Two strictly correlated electrons in a triple dot

In the continuous plane, the density ρ is a sum of normalized Gaussians ∝ exp(−a|r − R|²) with centres R on the z axis: weight 0.7 with a = 1 at z = 0, weight 0.6 with a = 1 at z = 2 and weight 0.7 with a = 0.5 at z = 5. At distance d the two electrons repel with 1/d. V is the least mean repulsion of any plan, a joint distribution of their positions with density ρ.

Bounds on V are rounded outwards (lower ones down, upper ones up). Percentages come from the printed numbers.

Let s be the distance from the z axis. Each electron has ⟨z⟩ = 2.35, a variance of 5.10 in z, and ⟨s²⟩ = 0.675. The mean d² is at most about 4(5.10 + 0.675), which would need a fixed centre of mass. As 1/d is falling and convex in d², V ≥ 0.208, which misses by 14% of V (in percentages, the best upper bound below stands for V). Independent electrons would repel by 0.627 (uncertified).

Putting them on opposite sides of the axis keeps ρ and maximizes d² = (z − z′)² + (s + s′)², which leaves a transport problem in the half-plane of (z, s). On a mesh, a plan that pairs cells gives an upper bound. A bilinear Kantorovich potential with u(r) + u(r′) ≤ 1/d everywhere gives V ≥ ∫ρu. Both allow for the curvature of 1/d, at most 2/d³, inside the cells, and for the density beyond the mesh.
cells | V ≥ | V ≤ | gap/V | time
18×6 | 0.2237 | 0.2454 | 8.9% | 0.2 s
30×10 | 0.2387 | 0.2436 | 2.0% | 0.4 s
48×16 | 0.24138 | 0.24282 | 0.59% | 5 s
72×24 | 0.24202 | 0.24258 | 0.23% | 45 s
108×36 | 0.242234 | 0.242479 | 0.10% | 440 s

Moving the dots, with their shapes fixed (72×24 cells):
centres | V ≥ | V ≤
0, 0.5, 1.25 | 0.4547 | 0.4566
0, 1, 2.5 | 0.3707 | 0.3719
0, 3, 7.5 | 0.1764 | 0.1768

The rest is uncertified, from the finest mesh. For an electron at a given z, the table has the density per unit length, the mean number to its left, its partner's mean position and distance, u on and off the axis, and half the Hartree potential on the axis, which an independent partner would give. Only the potentials' slopes are comparable.
z | per length | number to the left | partner's z | distance | u, s = 0 | u, s = 0.6 | ½v_H
−1 | 0.15 | 0.06 | 2.3 | 3.5 | 0.076 | 0.069 | 0.56
0 | 0.40 | 0.35 | 3.8 | 4.1 | 0.147 | 0.142 | 0.86
1 | 0.27 | 0.69 | 5.0 | 4.4 | 0.194 | 0.189 | 0.83
2 | 0.35 | 1.00 | 4.5 | 4.6 | 0.238 | 0.231 | 0.85
3 | 0.16 | 1.27 | −0.3 | 3.6 | 0.168 | 0.160 | 0.67
4 | 0.18 | 1.41 | 0.2 | 4.2 | 0.102 | 0.097 | 0.60
5 | 0.28 | 1.65 | 0.7 | 4.6 | 0.051 | 0.048 | 0.61
6 | 0.17 | 1.89 | 1.5 | 4.7 | 0.005 | 0.002 | 0.48

The plan has a correlation coefficient of −0.51 along the axis and −0.82 across it. Its mean d² is 17.90, against the limit of 23.1, and d has mean 4.196 and spread 0.54. With 0.69 electrons below z = 1, both lie on one side of it with probability 0.31; the least possible is 0.31, and independence gives 0.55.